Exact dimer ground states of a spin-(1, 1, ½) chain with one dimer and a lone spin per cell

Each cell n ∈ ℤ has spins aₙ, bₙ and cₙ of lengths 1, 1 and ½ (ħ = 1), in that order. With Tₙ = aₙ + bₙ,

H = D + λV, D = Σₙ 0.5 Tₙ², V = Σₙ [bₙ·Tₙ₊₁ + 2 cₙ·Tₙ₊₁ + 2 cₙ·Tₙ].

Singlets on these dimers have energy 0. Bracket the range −λ₋ ≤ λ ≤ λ₊ in which no state is lower.

Bounds are rounded outwards (lower ones down, upper ones up), but values after ≈ are rounded to the nearest. Percentages come from the printed bounds.

If C is a spin, or a sum of spins, outside a dimer of total spin T, and has length at most ℓ, then −r T²/2 ≤ C·T ≤ ℓ T²/2, with r = 1 for ℓ = ½ and ℓ + 1 otherwise, the triplet being the worst case. H ≥ 0 as long as each dimer's term in D pays for its terms in λV.

For λ > 0, the terms of V, grouped by dimer, obey (bₙ₋₁ + cₙ₋₁ + cₙ)·Tₙ + (cₙ₋₁ + cₙ)·Tₙ ≥ −(3 + 2) Tₙ²/2, so λ₊ ≥ 1/5. H is also the sum of the translates of

0.5 T₂² + λ[b₁·T₂ + 2 c₁·T₂ + 2 c₂·T₂],

which on b₁…c₂ first turns negative at |λ| = 0.3333 for total spin 0, 0.2152 for 1, 0.5774 for 2 and 5.3423 for 3 (and no sooner for any other), so λ₊ ≥ 0.215.

Any state with ⟨λV⟩ < 0 wins once |λ| > ⟨D⟩/|⟨V⟩|. Trial states that gained little or nothing are left out. As a product state that repeats every two cells, couple b₁ + c₁ (spin 3/2) with a₁ to total spin ½, pointing up, so that ⟨a₁·b₁⟩ = −5/3, ⟨a₁·c₁⟩ = −5/6, ⟨bᶻ₁⟩ = 5/9, ⟨cᶻ₁⟩ = 5/18 and ⟨aᶻ₁⟩ = −1/3; likewise b₂ + c₂ with a₂, pointing down. Per cell this has ⟨D⟩ = 1/3 and ⟨V⟩ = −74/81, so λ₊ ≤ 27/74 ≈ 0.3649. The best state of a finite run, with singlets and unpolarized lone spins elsewhere, gives λ₊ ≤ 1/4 on c₁…c₂ (total spin 0), 0.2337 on a₁…c₂ (0), 0.2322 on c₁…c₃ (½) and 0.2316 on a₁…c₃ (½). Sharing each term among its copies in a cluster, equally or optimally, gives these lower bounds on λ₊:

best cluster tried of each length | equal shares | optimized | short of 0.2316 by | time
b₁…c₂ | 0.215 | 0.215 | 7.2% | 0.03 s
b₁…a₃ | 0.215 | 0.215 | 7.2% | 0.06 s
b₁…b₃ | 0.153 | 0.2266 | 2.2% | 0.1 s
b₁…c₃ | 0.215 | 0.2270 | 2.0% | 0.3 s
b₁…a₄ | 0.215 | 0.2270 | 2.0% | 3 s

So 0.227 ≤ λ₊ ≤ 0.2316. The lower bound comes from the row b₁…c₃, and the upper from the finite run a₁…c₃, by separate certificates that are not printed.

For λ < 0, the terms of −V, grouped by dimer, obey −(bₙ₋₁ + cₙ₋₁ + cₙ)·Tₙ − (cₙ₋₁ + cₙ)·Tₙ ≥ −(2 + 1) Tₙ²/2, so λ₋ ≥ 1/3. H is also the sum of the translates of

0.2 T₁² + 0.3 T₂² + λ[b₁·T₂ + 2 c₁·T₂ + 2 c₁·T₁],

which on a₁…b₂ first turns negative at |λ| = 0.3691 for total spin 3/2, 0.3675 for 5/2, 0.4500 for 7/2 and 0.5000 for 9/2 (and no sooner for any other), so λ₋ ≥ 0.367.

As a product state that repeats every cell, point a₁, b₁, c₁ up. Per cell this has ⟨D⟩ = 3 and ⟨V⟩ = 6, so λ₋ ≤ 1/2. Finite runs give λ₋ ≤ 0.4181 on a₁…c₂ (total spin 2), 0.3988 on c₁…c₃ (5/2) and 0.3900 on a₁…c₃ (5/2). Matrix-product states of bond dimension χ give λ₋ ≤ 1.0872/2.8550 ≤ 0.3809 (χ = 4) and 1.0573/2.7867 ≤ 0.3795 (χ = 8). Clusters give these lower bounds on λ₋:

best cluster tried of each length | equal shares | optimized | short of 0.3795 by | time
a₁…b₂ | 0.326 | 0.367 | 3.3% | 0.04 s
c₁…b₃ | 0.333 | 0.367 | 3.3% | 0.09 s
c₁…c₃ | 0.315 | 0.367 | 3.3% | 0.1 s
a₁…b₃ | 0.278 | 0.3740 | 1.4% | 1 s
c₁…b₄ | 0.302 | 0.3740 | 1.4% | 4 s

So 0.374 ≤ λ₋ ≤ 0.3795. The lower bound comes from the row a₁…b₃, and the upper from the state with χ = 8, by separate certificates that are not printed.